Bounds on ground-state correlations in the Hubbard model on the square tube at n = 1/2

Spin-½ electrons move on an infinite one-dimensional lattice with sites A, B, C and D in each cell. Each cell's bonds, with the far end's cell offset in brackets, are of two types:
  α (legs): A–A(1), B–B(1), C–C(1), D–D(1)
  β (rungs): A–B, A–D, B–C, C–D
Each site has four bonds.

  H = −Σ_bonds t T_ij + Σ_sites U d_i,

with T_ij = Σ_σ (c†_iσ c_jσ + h.c.), n_i = n_i↑ + n_i↓ and d_i = n_i↑ n_i↓. Here t = 1 and U = 8. There are n = 1/2 electrons per site, or 2 per cell, and e is the ground-state energy per site. What can be proved about ⟨d(A0)⟩ and ⟨S(A0)·S(A1)⟩, with S_i the spin at i, and about other local means, in any ground state averaged over the translations and point symmetries of H? Sites are named by position, so B1 is site B of cell 1.

Bounds and proved ranges are rounded outwards (lower ends down, upper ends up), and a tiny safety margin can shift even round values. Percentages and ratios come from the printed numbers.

Averaging also over spin rotations changes none of the means bounded here. The state's expectation values (moments) have the given density, and obey four more kinds of constraint. Minimizing and maximizing a mean over all symmetric moments that do so is a semidefinite program, whose dual certifies the range.

Positivity: ⟨O†O⟩ ≥ 0 for every O on one bond, and for all linear combinations of the following. Operators are taken from windows: those of radius 0 to 5, counted in bonds, around the sites A0 B0 hold 2, 8, 16, 24, 32 and 40 sites. The largest supplies c_i; b_i. That of radius 1 supplies S_i; {n_i, n_i²}; c_i c_i; c†_i c_j; c_i c_j; ñ_i c_j; S_i c_j; c†_i c_j c_j; S_i S_j. Here a pair i, j is a bond; ñ_i = n_i − 1; b_iσ = (2n_i,−σ − 1)c_iσ. Adjoints and all spin components are included. These involve 804 moments and give e ≥ −1.121.

Energy: a ground state lies below every trial state. Uncorrelated sites, filled at random so as to minimize just the on-site terms, have energy 0. A Hartree–Fock state in a doubled cell (local spins up to 0.20, hardly any net spin) gives e ≤ −0.876. Matrix-product states of bond dimension 16, 40 and 100 give e ≤ −0.919, −0.971 and −0.992. So the moments' energy is held below −0.992.

Stationarity: ⟨[H, O]⟩ = 0 for every number-conserving O. A search among O of low degree gave 16 independent equations with no new moments, raising the bound to −1.120. Examples follow. We write P_ij = c†_i↑ c†_i↓ c_j↓ c_j↑ + h.c., X_ij = Σ_σ (c†_iσ c_jσ + h.c.) n_i,−σ, Y_ij = Σ_σ (c†_iσ c_jσ + h.c.)(n_i,−σ − n_j,−σ)², S_ij = ½ c†_i σ c_j + h.c. (σ being the Pauli matrices) and R_kij = c†_k↑ c†_k↓ (c_i↓ c_j↑ + c_j↓ c_i↑) + h.c.
O = Σ_σ n_i,−σ c†_iσ c_jσ − h.c., with i = A2, j = A1, gives after merging equivalent terms
  4⟨d(A1)⟩ − ⟨n(A1) n(A2)⟩ + 4⟨S(A1)·S(A2)⟩ + 2⟨P(A1,A2)⟩ + 4⟨Y(A1,A2)⟩ + 2⟨X(A1,B2)⟩ + ⟨X(A0,A2)⟩ − ⟨n(A2) T(A1,B2)⟩ + 4⟨S(A2)·S(A1,B2)⟩ + 2⟨R(A2,A1,B2)⟩ − 0.5⟨n(A2) T(A1,A3)⟩ + 2⟨S(A2)·S(A1,A3)⟩ + ⟨R(A2,A1,A3)⟩ = 0.
From the best trial state's unrounded means these terms are about 0.044, −0.205, −0.074, 0.013, 0.390, 0.077, −0.001, −0.054, −0.285, 0.087, 0.042, −0.092 and 0.024, with sum −0.034. Without stationarity, the moments found at the lowest and highest ⟨d(A0)⟩ make it −0.57 and 0.78.
O = Σ_σ n_i,−σ c†_iσ c_jσ − h.c., with i = B0, j = A0, gives after merging equivalent terms
  4⟨d(A0)⟩ − ⟨n(A0) n(B0)⟩ + 4⟨S(A0)·S(B0)⟩ + 2⟨P(A0,B0)⟩ + 4⟨Y(A0,B0)⟩ + ⟨X(A0,C0)⟩ + 2⟨X(A0,B1)⟩ − 0.5⟨n(B0) T(A0,C0)⟩ + 2⟨S(B0)·S(A0,C0)⟩ + ⟨R(B0,A0,C0)⟩ − ⟨n(B0) T(A0,B1)⟩ + 4⟨S(B0)·S(A0,B1)⟩ + 2⟨R(B0,A0,B1)⟩ = 0.
From the best trial state's unrounded means these terms are about 0.04, −0.21, −0.24, 0.02, 0.60, 0.05, 0.08, −0.02, −0.13, 0.05, −0.05, −0.29 and 0.09, with sum −0.01. Without stationarity, the moments found at the lowest and highest ⟨d(A0)⟩ make it −0.58 and 0.63.

Stability: the state is a ground state of H − μN for some chemical potential μ, so ⟨O†[H − μN, O]⟩ ≥ 0. This is imposed for linear combinations of one-site operators from the window of radius 1. Since μ is unknown, they have to conserve N. For Hermitian O it is the sum rule ⟨[O, [H, O]]⟩ ≥ 0:
  O = d(A0) gives 2⟨X(A0,B0)⟩ + 2⟨X(A0,A1)⟩ ≥ 0;
  O = n(A0) gives 2⟨T(A0,B0)⟩ + 2⟨T(A0,A1)⟩ ≥ 0.

The table has the proved ranges as constraints are added, and then as some are weakened again.
constraints | ⟨d(A0)⟩ | ⟨S(A0)·S(A1)⟩ | seconds
single bonds and energy | 0.0000 to 0.1260 | −0.376 to 0.126 | 0.1
positivity and energy | 0.0000 to 0.0353 | −0.166 to 0.066 | 10
+ stationarity | 0.0010 to 0.0292 | −0.162 to 0.065 | 12
+ stability | 0.0010 to 0.0292 | −0.162 to 0.065 | 11
all four, with the mean-field ceiling −0.876 | 0.0000 to 0.0428 | −0.184 to 0.082 | 10
no energy ceiling | 0.0000 to 0.2501 | −0.239 to 0.126 | 7
no energy ceiling and no stability | 0.0000 to 0.2501 | −0.239 to 0.126 | 8
For ⟨d(A0)⟩, stationarity narrows the range by 20%. With no ceiling it is 8.9 times as wide. For ⟨S(A0)·S(A1)⟩, stationarity narrows the range by 2.2%. With no ceiling it is 1.6 times as wide.

With all constraints, the proved ranges are these, beside uncertified values.
mean | bonds apart | proved range | best trial state | mean field
⟨d(A0)⟩ | 0 | 0.0010 to 0.0292 | 0.0110 | 0.0246
⟨T(A0,A1)⟩ | 1 | 0.267 to 0.797 | 0.514 | 0.604
⟨T(A0,B0)⟩ | 1 | 0.260 to 0.785 | 0.567 | 0.469
⟨T(A0,B1)⟩ | 2 | 0.043 to 0.349 | 0.236 | 0.241
⟨T(A0,A2)⟩ | 2 | −0.278 to 0.514 | 0.005 | 0.000
⟨T(A0,C0)⟩ | 2 | −0.364 to 0.659 | 0.239 | 0.162
⟨S(A0)·S(A1)⟩ | 1 | −0.162 to 0.065 | −0.019 | 0.006
⟨S(A0)·S(B0)⟩ | 1 | −0.159 to 0.065 | −0.060 | −0.055
⟨S(A0)·S(C0)⟩ | 2 | −0.277 to 0.250 | −0.001 | 0.031
⟨S(A0)·S(A2)⟩ | 2 | −0.311 to 0.250 | 0.018 | 0.038
⟨S(A0)·S(B1)⟩ | 2 | −0.252 to 0.220 | −0.026 | −0.041
⟨n(A0) n(A1)⟩ | 1 | 0.080 to 0.331 | 0.205 | 0.174
⟨n(A0) n(B0)⟩ | 1 | 0.088 to 0.329 | 0.208 | 0.218
⟨n(A0) n(C0)⟩ | 2 | 0.076 to 0.423 | 0.242 | 0.245
⟨n(A0) n(A2)⟩ | 2 | 0.036 to 0.462 | 0.249 | 0.249
⟨P(A0,B0)⟩ | 1 | −0.030 to 0.047 | 0.012 | 0.026

The sign of the spin correlation is left open for ⟨S(A0)·S(A1)⟩, ⟨S(A0)·S(B0)⟩, ⟨S(A0)·S(C0)⟩, ⟨S(A0)·S(A2)⟩ and ⟨S(A0)·S(B1)⟩. The ranges exclude none of the mean-field values. The energy itself is known to 13% of the 0.992 gained over the uncorrelated sites: −1.120 ≤ e ≤ −0.992.